Weighted clusters for the spin-1/2 Heisenberg model in a field on the triangular kagome lattice, J = (0.6, 1), h = 1

Spins 1/2 sit on the infinite triangular kagome lattice (a kagome lattice with a small triangle set into each triangle). Its 2D cell has nine sites (A1 to A3, B1 to B6), and B5(0,−1) is B5 shifted by (0,−1) cells. Each cell's 18 bonds form two symmetry classes:
class 1, J₁ = 0.6: A1–B1, A1–B3, A1–B5(0,−1), A1–B6(0,−1), A2–B1, A2–B2, A2–B4, A2–B5, A3–B2, A3–B3, A3–B4(−1,0), A3–B6(−1,0) (making a connected net)
class 2, J₂ = 1: B1–B2, B1–B3, B2–B3, B4–B5, B4–B6, B5–B6 (making triangles)
H = Σ J Sᵢ·Sⱼ − h Σ Sᶻᵢ counts each bond once, with h = 1 and ħ = 1. Bound the ground-state energy per site, e.

Bounds are rounded outwards (lower ones down, upper ones up), and the levels in the term-by-term sum down. Unless stated otherwise, gaps and percentages come from the printed numbers.

Let c₁, c₂ be the means of ⟨S·S⟩ over each class and m(A), m(B) those of ⟨Sᶻ⟩ over each letter's sites. Then e = 0.8 c₁ + (2/3)c₂ − (1/3)m(A) − (2/3)m(B). Let each bond take the field (5/12)|J| from an A site and 0.3125 |J| from a B site. One bond splits by its total Sᶻ, with levels −0.15 ± √(0.3² + 0.03125²), −0.06875, 0.36875 in class 1; −0.75, 0.25, −0.0625, 0.5625 in class 2. Term by term, e ≥ −(4/3) × 0.4517 − (2/3) × 0.75 > −1.1023.

Any state bounds e from above. These repeat a unit along the given cell vectors, perhaps with commuting or disjoint gates on top, so that interval arithmetic can evaluate them on the infinite lattice.
optimized unit | repeated by | e ≤
nine unentangled spins | (1,0) (0,1) | −0.3041
nine spins with 18 commuting gates exp(−iθSᶻSᶻ), one a bond, in local axes | (1,0) (0,1) | −0.3940
one 16-site and one 11-site cluster | (1,1) (1,−2) | −0.4193
one 10-site and one 8-site cluster joined by three 4-site gates | (1,0) (1,−2) | −0.4226

For Anderson's cluster bound, spread one cell's total couplings, 7.2 for c₁, 6 for c₂, −3 for m(A) and −6 for m(B), over the matching terms in a cluster, to make an operator W. Averaged over its symmetry copies, ⟨W⟩ = 9e in the ground state, so e ≥ λ/9 for its lowest eigenvalue λ. The weights can be tuned, and other terms added with weights that cancel over equivalent places, since neither changes that average. These are six of 50 clusters tried with tuned weights, each the best trade-off of bound and simplicity in its size range, except V, picked as a weaker contrast:
I, B1 with its four neighbours: B1, B2, B3, A1, A2
II, a class-2 triangle with its three neighbours: B1, B2, B3, A1, A2, A3
III, B1 with its four neighbours and four further sites: B1, B2, B3, A3, B4(−1,0), B6(−1,0), B5(−1,0), A1, A2
IV, A1 with its four neighbours and six further sites: A1, B1, B3, B5(0,−1), B6(0,−1), B2, B4(0,−1), A2, A3, A2(0,−1), A3(1,−1)
V, a class-2 triangle with its three neighbours and six further sites: B1, B2, B3, A1, A2, A3, B4, B5, B4(−1,0), B5(0,−1), B6(−1,0), B6(0,−1)
VI, a class-2 triangle with its three neighbours and seven further sites: B1, B2, B3, A1, A2, A3, B5(0,−1), B6(0,−1), B4(0,−1), B5, B6(−1,0), A2(0,−1), A3(1,−1)

The table has certified lower bounds on e, with the number of free weights in brackets. The gap is from a row's best bound to the best trial state's energy, relative to that energy's magnitude, 0.4226.
cluster | sites | bonds by class | equal weights | tuned weights | added pair terms | added three-site terms | gap | seconds
I | 5 | 4+3 | −0.4901 | −0.4532 (3) | −0.4519 (7) | −0.4449 (13) | 5.3% | 0.2
II | 6 | 6+3 | −0.4413 | none free | none free | none free | 4.4% | <0.1
III | 9 | 8+6 | −0.4767 | −0.4331 (10) | −0.4309 (30) | −0.4280 (92) | 1.3% | 3
IV | 11 | 12+6 | −0.4577 | −0.4293 (5) | −0.4274 (15) | −0.4263 (41) | 0.88% | 3
V | 12 | 12+6 | −0.5289 | −0.4307 (3) | −0.4296 (7) | −0.4264 (16) | 0.90% | 4
VI | 13 | 14+6 | −0.4832 | −0.4292 (15) | −0.4274 (63) | not run | 1.1% | 11
On IV, tuned weights close 81% of the gap from −0.4577, added pair terms 5.4% and added three-site terms 3.1%.

Number the sites of IV from 1 to 11. Each row's terms share its weight evenly.
for | terms | equal weight | mean in a ground state of that W | tuned weight
c₁ | 1–2, 1–3, 1–4, 1–5 | 2.4 | −0.351 | 3.827
c₁ | 2–8, 3–9, 4–10, 5–11 | 2.4 | 0.206 | 1.872
c₁ | 6–8, 6–9, 7–10, 7–11 | 2.4 | −0.282 | 1.501
c₂ | 2–3, 4–5 | 2 | 0.248 | 2.392
c₂ | 2–6, 3–6, 4–7, 5–7 | 4 | −0.432 | 3.608
m(A) | 1 | −0.6 | −0.289 | −1.435
m(A) | 8, 9, 10, 11 | −2.4 | 0.472 | −1.565
m(B) | 2, 3, 4, 5 | −4 | 0.352 | −4.359
m(B) | 6, 7 | −2 | −0.254 | −1.641
Equal weights let c₂ be −0.432 on 2–6 but 0.248 on the equivalent 2–3. Tuning gives these two terms the weights 0.90 and 1.2, and both means become −0.228 in a mixture of the tuned W's lowest states. For total Sᶻ = −1/2, 1/2, 3/2, 5/2, 7/2, W's lowest levels are −3.2890, −3.5981, −3.8637, −3.8633, −3.8247, and no other sector goes below the least of them. With these rounded weights, interval Cholesky factorization proves W ≥ −3.8638, so e ≥ −0.4294. The table's −0.4293 comes from a separate certificate, with the weights tuned to seven decimals.

That optimum still tells apart operators that the lattice makes equivalent. Added terms equalize the sets (a), (b) and (c) in turn, each the best of up to four tried, using four of the ten further free weights.
set | added terms | mean just before its turn | weight
(a) | SˣSˣ + SʸSʸ on 1–2, 1–3, 1–4, 1–5 | −0.116 | −2.027
(a) | SˣSˣ + SʸSʸ on 2–8, 3–9, 4–10, 5–11 | −0.120 | 0.3
(a) | SˣSˣ + SʸSʸ on 6–8, 6–9, 7–10, 7–11 | −0.103 | 1.727
(b) | Sᶻ₁Sᶻ₈, Sᶻ₁Sᶻ₉, Sᶻ₁Sᶻ₁₀, Sᶻ₁Sᶻ₁₁ | 0.026 | 0.819
(b) | Sᶻ₈Sᶻ₉, Sᶻ₁₀Sᶻ₁₁ | 0.011 | −0.819
(c) | Sᶻ₁Sᶻ₆, Sᶻ₁Sᶻ₇ | 0.107 | 0.638
(c) | Sᶻ₃Sᶻ₈, Sᶻ₂Sᶻ₉, Sᶻ₅Sᶻ₁₀, Sᶻ₄Sᶻ₁₁ | 0.101 | −0.638
The nine earlier weights are now 5.627, 1.632, −0.059, 2.297, 3.703, −2.297, −0.703, −4.641, −1.359. With this rounding, W ≥ −3.8469, so e ≥ −0.4275, a gain of 0.0019. With unrounded weights, the three steps bring 47%, 43% and 10% of the gain. The table's −0.4274 comes from a separate certificate, with all 15 free weights tuned to seven decimals.

The best lower bound is the table's entry for IV with added three-site terms, whose certificate isn't printed. So −0.4263 ≤ e ≤ −0.4226, which is 0.1185 to 0.1222 below the unentangled state's −0.3041. Diagonalizing 9 sites with periods (1,0) (0,1) gives an uncertified −0.4279, which the lower bound rules out for the infinite lattice.
uncertified mean | optimum of cluster IV | best trial state | difference × coefficient in e
c₁ | −0.1412 | −0.1288 | 0.0099
c₂ | −0.2309 | −0.2295 | 0.0009
m(A) | 0.2684 | 0.2724 | −0.0013
m(B) | 0.1049 | 0.1138 | −0.0059
The last column adds up to 0.0036, which differs from cluster IV's gap of 0.0037 owing to rounding.

Retuning cluster IV, without added terms, at other values of h gives these bounds, beside its uncertified means:
h | e ≥ | c₁ | c₂ | m(A) | m(B)
0.25 | −0.3519 | −0.22 | −0.25 | 0.09 | 0.02
0.5 | −0.3677 | −0.20 | −0.25 | 0.19 | 0.03
0.75 | −0.3940 | −0.17 | −0.24 | 0.25 | 0.07
1.25 | −0.4708 | −0.10 | −0.23 | 0.32 | 0.12
1.5 | −0.5360 | 0.02 | −0.21 | 0.45 | 0.19
2 | −0.6768 | 0.02 | −0.18 | 0.44 | 0.21
Used as a trial state at another h, the original ground state has energy e + (−(1/3)m(A) − (2/3)m(B))(h − 1), which can't be below that row's bound. Since e ≤ −0.4226, h = 1.25 gives (1/3)m(A) + (2/3)m(B) ≤ (−0.4708 + 0.4226)/(−0.25) ≤ 0.193 and h = 0.75 gives (1/3)m(A) + (2/3)m(B) ≥ (−0.3940 + 0.4226)/0.25 ≥ 0.114.